Thermal correlation of the spin-½ XYZ model on the diamond chain at T = 20

The infinite diamond chain has sites A, B and C in each cell (x). The bonds are A–B, A–B(−1), A–C, A–C(−1) and their translates, where a bare letter means cell 0. Each site has Pauli matrices X, Y, Z, and H is the sum of −XᵢXⱼ − 2 YᵢYⱼ − 4 ZᵢZⱼ over bonds. Bound ⟨Z₁Z₂⟩, where spin 1 is on A and spin 2 is on B, in any equilibrium state at temperature T = 20 that has all of H's symmetries.

Bounds are rounded outwards (lower ones down, upper ones up), unless marked "about". Gaps come from the printed numbers.

In equilibrium no local operator a can lower the free energy, which gives the energy–entropy balance ⟨a†[H,a]⟩/T ≥ ⟨a†a⟩ ln(⟨a†a⟩/⟨aa†⟩). The right side is convex, and so at least its tangent (1 + t)⟨a†a⟩ − c⟨aa†⟩ whenever c ≥ eᵗ.

Number the nearby sites 3 = B(−1), 4 = C, 5 = C(−1), 6 = A(1). Then [H, X₁] = 4iZ₁Y₂ − 8iY₁Z₂ + 4iZ₁Y₃ − 8iY₁Z₃ + 4iZ₁Y₄ − 8iY₁Z₄ + 4iZ₁Y₅ − 8iY₁Z₅ and [H, Z₁] = 2iY₁X₂ − 4iX₁Y₂ + 2iY₁X₃ − 4iX₁Y₃ + 2iY₁X₄ − 4iX₁Y₄ + 2iY₁X₅ − 4iX₁Y₅, and so on. Symmetry, with complex conjugation, reduces the averages needed below to m₁ = ⟨Z₁Z₂⟩, m₂ = ⟨Y₁Y₂⟩, m₃ = ⟨X₁X₂⟩ and m₄ = ⟨Z₁Z₆⟩. Each inequality is scaled to whole numbers.

For a lower bound:
a = X₂ has ⟨a†a⟩ = 1, ⟨aa†⟩ = 1 and ⟨a†[H,a]⟩ = 16m₁ + 8m₂, and with t = 0, c = 1 gives 2m₁ + m₂ ≥ 0.
a = −iY₂ has ⟨a†a⟩ = 1, ⟨aa†⟩ = 1 and ⟨a†[H,a]⟩ = 16m₁ + 4m₃, and with t = 0, c = 1 gives 4m₁ + m₃ ≥ 0.
The positive operator (1 − X₁X₃)(1 − Y₁Y₃) gives 1 − m₁ − m₂ − m₃ ≥ 0.
Added with weights 1, 1, 1, these make 1 + 5m₁ ≥ 0. So m₁ ≥ −1/5.

For an upper bound:
a = −iY₂ + Z₁X₂ has ⟨a†a⟩ = 2 + 2m₁, ⟨aa†⟩ = 2 − 2m₁ and ⟨a†[H,a]⟩ = 16 + 32m₁ + 12m₂ + 12m₃ + 16m₄, and with t = 1, c = 11/4 gives 23 − 79m₁ + 6m₂ + 6m₃ + 8m₄ ≥ 0.
As no m exceeds 1 in size, m₁ ≤ 43/79, about 0.544.

Imposing this for every a on k connected sites, at 12 equally spaced t up to ±1.1, with stationarity and positive density matrices on k + 1 sites, is a semidefinite program. Gaps are relative to a 14-site cluster's uncertified 0.20.
k | shapes of k sites | unknown averages | m₁ ≥ | m₁ ≤ | gap | time
1 | 2 | 3 | −0.204 | 1.000 | 602% | 0.1 s
2 | 1 | 15 | 0.079 | 0.390 | 156% | 0.1 s
3 | 4 | 93 | 0.138 | 0.262 | 62% | 3 s

At k = 3, the range is [−0.960, 0.995] without the balance inequalities, [0.138, 0.692] with only the negative t, [0.115, 0.262] with only the positive t, and [0.134, 0.268] with four t up to ±0.9. Leaving out stationarity changes neither end by as much as 0.001. At other temperatures, with the t spaced to suit, it is [0.046, 0.053] at T = 80, [0.085, 0.113] at T = 40, [0.177, 0.603] at T = 10 and [0.181, 0.913] at T = 5.